Weighted cluster bounds for the infinite-U Hubbard model on the honeycomb bilayer at n = 1/4

Spin-½ electrons move on an infinite two-dimensional lattice with sites A, B, C and D in each cell, and the operators c are projected so that no site is doubly occupied. Each cell's bonds, with the far end's cell offset in brackets, are of two types:
  α: A–B, C–D, B–A(1,0), D–C(1,0), B–A(0,1), D–C(0,1)
  β (between the layers): A–C, B–D
Each site has four bonds.

  H = −Σ_bonds t T_ij,

with T_ij = Σ_σ (c†_iσ c_jσ + h.c.) and n_i = n_i↑ + n_i↓. Here t = 1. There are n = 1/4 electrons per site, or 1 per cell, and e is the ground-state energy per site. How well do clusters of 2 to 10 sites bound e from below?

Bounds are rounded outwards (lower ones down, upper ones up), and a tiny safety margin can shift even round values. Unless stated otherwise, gaps and percentages come from the printed numbers.

Single bonds. Sharing each site's terms equally among its bonds writes H − μ Σ n_i, with μ = −4, as a sum of two-site operators h.
  α, 6 per cell: h = −T_12 + (n_1 + n_2). With N = 0 to 2 electrons the lowest levels are 0, 0 and 2.
  β, 2 per cell: the same h as α.
A cell has ⟨Σ n_i⟩ = 1, so e ≥ [6 × (0) + 2 × (0) − 4]/4 = −1.0000.

Upper bounds come from trial states. Uncorrelated sites, filled at random, have energy 0. A Fermi sea with one fixed spin direction on each site (a net spin of 0.12 per site) gives e ≤ −0.6522. Separate strips holding 7/8 of the bonds, in matrix-product states of bond dimension 120, give e ≤ −0.6534. A gap is the distance from a lower bound to −0.6534, relative to the energy 0.6534 gained over the uncorrelated sites.

Anderson's clusters. Averaging a ground state over the lattice's symmetries keeps its energy and gives equivalent terms equal means. All sites are equivalent. So if a cluster operator h has the same total coefficient, for each type of term, as one cell of H − μ Σ n_i, then 4e − μ = ⟨h⟩, which is at least the lowest level λ of h over all sectors of particle number and Sᶻ. Each bound has its own best μ, and a cluster's means refer to a mixture of the lowest states of h with the right density. The table gives the lower bound on e when each total is shared equally, and when the shares are optimized. Sites are named by position, so B10 is site B of cell (1,0).
row | sites | shape | bonds | largest sector | equal weights | optimized | gap | seconds
(a) | A00 B00 C00 | path | 1α 1β | 6 | −1.1859 | −1.0001 | 53% | <0.1
(b) | A00 B00 C00 D00 | 4-ring | 2α 2β | 12 | −1.0001 | −1.0001 | 53% | <0.1
(c) | A00 B00 D00 A01 | star | 2α 1β | 12 | −1.1727 | −1.0001 | 53% | <0.1
(d) | A00 B00 C00 D00 A01 | 4-ring, one dangling site | 3α 2β | 30 | −0.9675 | −0.9292 | 42% | <0.1
(e) | A00 B00 D00 A01 A10 | star | 3α 1β | 30 | −1.0562 | −0.9156 | 40% | <0.1
(f) | A00 B00 C00 D00 A01 C01 | two 4-rings | 4α 3β | 90 | −0.9326 | −0.9001 | 38% | <0.1
(g) | A00 B00 C00 D00 A01 A10 | 4-ring, two dangling sites | 4α 2β | 90 | −0.9696 | −0.8918 | 36% | 0.1
(h) | A00 B00 C00 D00 A01 C01 A10 | two 4-rings, one dangling site | 5α 3β | 210 | −0.9499 | −0.8835 | 35% | 0.2
(i) | A00 B00 C00 D00 A01 C01 A10 C10 | three 4-rings | 6α 4β | 560 | −0.9572 | −0.8792 | 35% | 0.3
(j) | B00 D00 A01 B01 C01 D01 A10 B10 A11 | two 4-rings, 6-ring | 8α 3β | 1680 | −0.8772 | −0.8622 | 32% | 0.9
(k) | A00 B00 C00 D00 A01 B01 C01 A10 C10 | three 4-rings, one dangling site | 7α 4β | 1680 | −0.9149 | −0.8501 | 30% | 1
(l) | A01 B01 C01 D01 A10 B10 C10 D10 A11 C11 | four 4-rings | 8α 5β | 4200 | −0.8760 | −0.8509 | 30% | 2
(m) | A01 B01 C01 D01 A02 C02 B10 A11 B11 C11 | three 4-rings, two dangling sites | 8α 4β | 4200 | −0.9110 | −0.8309 | 27% | 3
With equal weights (e), (g), (h), (i) and (m) each lose to some smaller cluster. Optimized, (j) with 9 sites beats every equal-weight row. At equal size, optimized (e) beats (d), (g) beats (f) and (m) beats (l) despite having fewer bonds.

Number the sites as listed, from 1. Row (d) has bonds α 12 25 34, β 13 24. Its optimized weights, at μ = −2.53, round to
  h = −2.33 T_12 − 2.16 T_25 − 1.51 T_34 − 0.75 T_13 − 1.25 T_24 + 1.83 n_1 + 4.2 n_2 + 1.28 n_3 + 1.59 n_4 + 1.22 n_5.
With 0, 1, 2, … electrons the lowest levels are about 0.00, −1.187, −1.187, 0.39, 3.50, 10.12. The proved minimum gives e ≥ [−1.1869 − 2.53]/4 ≥ −0.9293. A separate certificate, not shown, has less rounded coefficients, and its own minimum over all particle numbers gives −0.9292.

Row (f) has bonds α 12 25 34 46, β 13 24 56. Its optimized weights, at μ = −2.75, round to
  h = −6(T_12 + T_25 + T_34 + T_46)/4 − 0.72(T_13 + T_56)/2 − 1.28 T_24 + 4.87(n_1 + n_3 + n_5 + n_6)/4 + 6.13(n_2 + n_4)/2.
The levels are about 0.00, −0.850, −0.850, 0.37, 1.83, 5.51, 11.00. The proved minimum gives e ≥ [−0.8504 − 2.75]/4 = −0.9001.

Row (g) has bonds α 12 25 26 34, β 13 24. Its optimized weights, at μ = −2.56, round to
  h = −2.01 T_12 − 3.17(T_25 + T_26)/2 − 0.82 T_34 − 0.61 T_13 − 1.39 T_24 + 1.59 n_1 + 4.69 n_2 + 0.91 n_3 + 1.3 n_4 + 1.75(n_5 + n_6)/2.
The levels are about 0.00, −1.006, −1.008, −0.07, 1.27, 3.51, 10.24. The proved minimum gives e ≥ [−1.0084 − 2.56]/4 = −0.8921. A separate certificate with less rounded coefficients gives −0.8918.

Row (k) has bonds α 12 25 28 34 47 49 56, β 13 24 57 89. In its certificate, at μ = −1.75, h is the sum over rows of the coefficient times the average of the operators.
operators | equal share | mean at equal shares (uncertified) | optimized coefficient, rounded
T_ij on α bonds, total −6:
  T_12, T_28 | 2/7 | 0.48 | −1.61
  T_25 | 1/7 | 0.53 | −1.57
  T_34, T_49 | 2/7 | 0.51 | −1.3
  T_47 | 1/7 | 0.49 | −0.71
  T_56 | 1/7 | 0.43 | −0.81
T_ij on β bonds, total −2:
  T_13, T_89 | 1/2 | 0.31 | −0.3
  T_24 | 1/4 | 0.44 | −1.26
  T_57 | 1/4 | 0.36 | −0.44
n_i, total 7:
  n_1, n_8 | 2/9 | 0.19 | 0.3
  n_2 | 1/9 | 0.39 | 2.56
  n_3, n_9 | 2/9 | 0.19 | 0.25
  n_4 | 1/9 | 0.41 | 1.74
  n_5 | 1/9 | 0.33 | 1.56
  n_6 | 1/9 | 0.17 | 0.32
  n_7 | 1/9 | 0.19 | 0.27
The levels are about 0.00, −1.09, −1.650, −1.650, −1.51, −1.30, −0.95, 0.21, 2.52, 7.00. The proved minimum gives e ≥ [−1.6505 − 1.75]/4 ≥ −0.8502. A separate certificate with less rounded coefficients gives −0.8501. Equal weights let ⟨n_4⟩ exceed ⟨n_6⟩ by 0.24, and the optimum brings both to about 0.25.

Reweighting (k) gains 0.0648, or 25% of its gap at equal weights. By the unrounded bounds of separate runs, reweighting only n_i gives 80% of that gain and only T_ij gives 18%.

The gap 0.1967 of (k) splits among the terms of H by the difference of their uncertified means:
term | coefficient per site | mean in the bound | in the best trial state | part of the gap
T_ij on α bonds | −1.5 | 0.433 | 0.290 | 0.215
T_ij on β bonds | −0.5 | 0.401 | 0.437 | −0.018

Result: −0.8309 ≤ e ≤ −0.6534, a gap of 27%. The lower bound comes from row (m), by a separate certificate that is not shown.